Ground-state conditions on ⟨X⟩ for the mixed-field Ising antiferromagnet on the breathing pyrochlore lattice, J = (1, 0.4), g = 2, h = 5

Spins 1/2 with Pauli matrices X, Y, Z sit on the infinite breathing pyrochlore lattice. Its 3D cell has four sites (A1 to A4), and A2(0,0,1) is A2 shifted by (0,0,1) cells. Each cell's twelve bonds form two symmetry classes:
class 1, J₁ = 1: A1–A2, A1–A3, A1–A4, A2–A3, A2–A4, A3–A4 (making tetrahedra)
class 2, J₂ = 0.4: A1–A2(0,0,1), A1–A3(0,−1,0), A1–A4(−1,0,0), A2–A3(0,−1,−1), A2–A4(−1,0,−1), A3–A4(−1,1,0) (making tetrahedra)
H = Σ J ZᵢZⱼ − h Σ Xᵢ − g Σ Zᵢ counts each bond once, with g = 2 and h = 5. Bound x, the mean of ⟨X⟩ over the sites, from both sides, for every periodic state that has the least energy per site, e.

Bounds and ranges are rounded outwards (lower ends down, upper ends up), and a tiny safety margin can shift even round values. Widths and percentages come from the printed numbers.

Let z₁, z₂ be the means of ⟨ZZ⟩ over each class, x that of ⟨X⟩ over the sites and m that of ⟨Z⟩ over the sites. Then e = 1.5 z₁ + 0.6 z₂ − 5x − 2m. A ground state is stationary, ⟨[H, O]⟩ = 0 for any local O. It is also stable, ⟨P†[H, P]⟩ ≥ 0, as no local operator P can lower its energy (Bratteli–Kishimoto–Robinson). Both conditions are linear in the state, so they survive averaging over symmetries.

Call A1 site 0 and its neighbours A2, A3, A4, A2(0,0,1), A3(0,−1,0), A4(−1,0,0) sites 1 to 6. Then
  [H, Z₀]/2i = 5Y₀
  [H, Y₀]/2i = 2X₀ − 5Z₀ − X₀Z₁ − X₀Z₂ − X₀Z₃ − 0.4 X₀Z₄ − 0.4 X₀Z₅ − 0.4 X₀Z₆
For P = aZ₀ + ibY₀, stability reads a²(5x) + 2ab(5) + b²(2m + 5x − 3z₁ − 1.2 z₂) ≥ 0 for all real a and b. In particular a = ±b gives 10x + 2m − 3z₁ − 1.2 z₂ + 10 ≥ 0 and 10x + 2m − 3z₁ − 1.2 z₂ − 10 ≥ 0.
Stationarity of Y₀Z₁, with equivalent strings merged, is
  −x + 2⟨X₀Z₁⟩ + 5⟨Y₀Y₁⟩ − 5z₁ − 2⟨X₀Z₁Z₂⟩ − 0.4 ⟨X₀Z₁Z₄⟩ − 0.8 ⟨X₀Z₁Z₅⟩ = 0.

Any state bounds e from above. These repeat a unit along the given cell vectors, perhaps with commuting or disjoint gates on top, so that interval arithmetic can evaluate them on the infinite lattice.
optimized unit | repeated by | e ≤
four unentangled spins | (1,0,0) (0,1,0) (0,0,1) | −5.2159
four spins with 12 commuting gates exp(−iθSᶻSᶻ), one a bond, in local axes | (1,0,0) (0,1,0) (0,0,1) | −5.2812
one 16-site cluster | (1,1,1) (1,−1,1) (1,−1,−1) | −5.2746
one 16-site cluster joined by four 4-site gates | (1,1,1) (1,−1,1) (1,−1,−1) | −5.2817

The matrix ⟨P†Q⟩ over any list of operators is positive semidefinite in every state. A ground state averaged over symmetries keeps its energy, so entries can be equated under translations and 24 point operations, and many vanish or coincide by spin symmetries and time reversal. Optimizing over the remaining entries, or moments, is a semidefinite program, whose dual certificate is verified in interval arithmetic. The list is centred on A1, with 1 included, and reach is the sum of an operator's sites' distances from the centre, in bonds. This positivity uses X, Y, Z to reach 2 (75); H's own bond strings to reach 4 (48); other Pauli strings on bonds to reach 2 (96). Stability uses X, Y, Z to reach 1 (21); bond strings to reach 1 (54). The equations come from those short products O of two listed operators whose commutator needs no new moment. Each row minimizes and maximizes x, and also e where no trial energy is assumed.
row | constraints | moments | equations | x | width, of the possible 2 | e | seconds for x
1 | positivity, and e at most the unentangled state's | 971 | 0 | 0.925 to 0.992 | 3.4% | ≥ −5.2821 | 3
2 | positivity, and e at most the best trial state's | 971 | 0 | 0.964 to 0.970 | 0.30% | ≥ −5.2821 | 3
3 | positivity and stationarity, with no trial state | 971 | 33 | −0.720 to 0.968 | 84% | −5.2821 to 6.0192 | 2
4 | row 3, and stability for P on one site | 971 | 33 | 0.952 to 0.967 | 0.75% | −5.2821 to −5.2162 | 3
5 | row 3, and stability for sums of one-site operators | 971 | 33 | 0.966 to 0.967 | 0.050% | −5.2821 to −5.2799 | 3
6 | row 5, with bond strings in those sums | 1047 | 53 | 0.966 to 0.967 | 0.050% | −5.2821 to −5.2819 | 5
7 | row 6 without stationarity | 1047 | 0 | 0.966 to 0.968 | 0.10% | −5.2821 to −5.2818 | 4
8 | row 6, and e at most the best trial state's | 1047 | 53 | 0.966 to 0.967 | 0.050% | ≥ −5.2821 | 4
9 | row 8 with longer lists | 3078 | 273 | 0.966 to 0.967 | 0.050% | ≥ −5.2821 | 36

Row 9 takes X, Y, Z to reach 3 (219) for positivity and X, Y, Z to reach 2 (75) for stability. The trial energy alone (row 2) leaves a window of 0.006, stability and stationarity alone (row 6) leave 0.001, and together (row 8) they leave 0.001.

The rows' certificates aren't printed. Row 1 gives the best lower bound on e, and row 6 the best upper one. So −5.2821 ≤ e ≤ −5.2819. Diagonalizing 16 sites with periods (1,1,1) (1,−1,1) (1,−1,−1) gives an uncertified −5.2823, which the lower bound rules out for the infinite lattice.
The result is 0.966 ≤ x ≤ 0.967, from row 5. The unentangled state has 0.977, which is ruled out, and the best trial state has 0.967. Row 8 also bounds other symmetry-averaged means:
mean | proved range
z₁ | −0.026 to −0.025
z₂ | 0.010 to 0.011
m | 0.207 to 0.208
ZZ on A1–A2(−1,0,0) (2 steps apart) | 0.045 to 0.048
ZZ on A1–A1(1,0,0) (2 steps apart) | 0.044 to 0.048
ZZ on A1–A1(1,−1,0) (3 steps apart) | 0.039 to 0.046

At other fields, row 6 needs no trial state to give:
h | x | e | width of e's range, relative to its lower end
2 | 0.909 to 0.914 | −2.4423 to −2.4395 | 0.11%
3 | 0.940 to 0.942 | −3.3701 to −3.3692 | 0.027%
4 | 0.956 to 0.958 | −4.3198 to −4.3194 | 0.0093%
6 | 0.973 to 0.974 | −6.2526 to −6.2524 | 0.0032%
7 | 0.978 to 0.979 | −7.2288 to −7.2286 | 0.0028%
9 | 0.984 to 0.985 | −9.1925 to −9.1924 | 0.0011%